Spectral gap of a quantum graph with eight vertices and 15 wires

The wires are AB, AC, AG, BE, CE, DH of length 1; AD, AE, BD, CD, DF, EG, FG, FH, GH of length 2. The Hamiltonian is −d²/dx², with ψ continuous and outgoing slopes that add up to zero at each vertex, so λ₁ = 0. Bound the gap λ₂. How far does it rise when two vertices are merged?

Bounds are rounded outwards (lower ones down, upper ones up). Percentages and ratios come from the printed bounds.

No single cut disconnects the graph, so rearrangement compares it with a ring of the same length 24: λ₂ ≥ π²/144 ≥ 0.0685.

From above, take ψ linear on each wire, with A = −5, B = −6, C = −6, D = 2, E = −7, F = 10, G = 1, H = 7.

wire | ℓ | ∫ψ′² | ∫ψ | ∫ψ²
AB | 1 | 1 | −11/2 | 91/3
AC | 1 | 1 | −11/2 | 91/3
AD | 2 | 49/2 | −3 | 38/3
AE | 2 | 2 | −12 | 218/3
AG | 1 | 36 | −2 | 7
BD | 2 | 32 | −4 | 56/3
BE | 1 | 1 | −13/2 | 127/3
CD | 2 | 32 | −4 | 56/3
CE | 1 | 1 | −13/2 | 127/3
DF | 2 | 32 | 12 | 248/3
DH | 1 | 25 | 9/2 | 67/3
EG | 2 | 32 | −6 | 86/3
FG | 2 | 81/2 | 11 | 74
FH | 2 | 9/2 | 17 | 146
GH | 2 | 18 | 8 | 38
all | 24 | 565/2 | −5/2 | 2000/3

With its mean removed, λ₂ ≤ (565/2)/(2000/3 − (−5/2)²/24) = 1808/4265 ≤ 0.4240.

On all such functions, ∫ψ′² − 0.42∫ψ² has the diagonal (3.02, 1.94, 1.94, 1.74, 2.16, 0.66, 1.52, 1.3) and the off-diagonals −1.07 for ℓ = 1 and −0.64 for ℓ = 2. Of its pivots 3.02, 1.56, 1.47, 0.333, −13.3, 0.584, 2.13, 0.047, one is negative, so these functions' gap exceeds 0.42. The rest of a general ψ vanishes at the vertices, adds its energy without a cross term, and costs at least π²/4. By Cauchy–Schwarz, 1/λ₂ ≤ 1/0.42 + 4/π², so λ₂ ≥ 0.3589. Dividing the wires into equal elements, the same two arguments give:

length | nodes | lower | upper | width/upper | time
1 | 17 | 0.379 | 0.396 | 4.3% | 2 ms
1/2 | 41 | 0.3821 | 0.3859 | 0.98% | 4 ms
1/4 | 89 | 0.38264 | 0.38358 | 0.25% | 8 ms
1/8 | 185 | 0.38276 | 0.38301 | 0.065% | 30 ms

On a wire of length ℓ, a solution of energy k² is fixed by its end values, which allows an exact count. The number of levels below k² is Σ⌊kℓ/π⌋ plus the number of negative Gaussian pivots of the vertex matrix with diagonal Σ cot kℓ and off-diagonals −1/sin kℓ.

Here every kℓ is below π, so only the pivots count.

k | pivots, A to H | count
0.61871 | 4.91, 2.55, 2.41, 0.457, −25.3, 0.918, 3.42, 0.00020 | 1
0.61872 | 4.91, 2.55, 2.41, 0.457, −25.3, 0.918, 3.42, −0.00012 | 2

The count alone gives 0.382802 ≤ λ₂ ≤ 0.382815, and its lower bound is 5.6 times the first one.

Merging is one constraint, so the new gap lies between λ₂ and λ₃. The same count gives λ₃ ≤ 0.7197, and is repeated for seven of the 28 pairs, starting where the trial ψ differs most.

merged | trial ψ at its vertices | new λ₂ ≥ | new λ₂ ≤ | change of midpoint
E with F | −7, 10 | 0.70909 | 0.70911 | +85%
E with H | −7, 7 | 0.61145 | 0.61146 | +60%
D with E | 2, −7 | 0.46762 | 0.46763 | +22%
D with F | 2, 10 | 0.45342 | 0.45343 | +18%
C with G | −6, 1 | 0.42950 | 0.42951 | +12%
F with H | 10, 7 | 0.39154 | 0.39155 | +2.3%
B with E | −6, −7 | 0.38489 | 0.38490 | +0.55%

Among these, the largest rise is 85%, for E with F.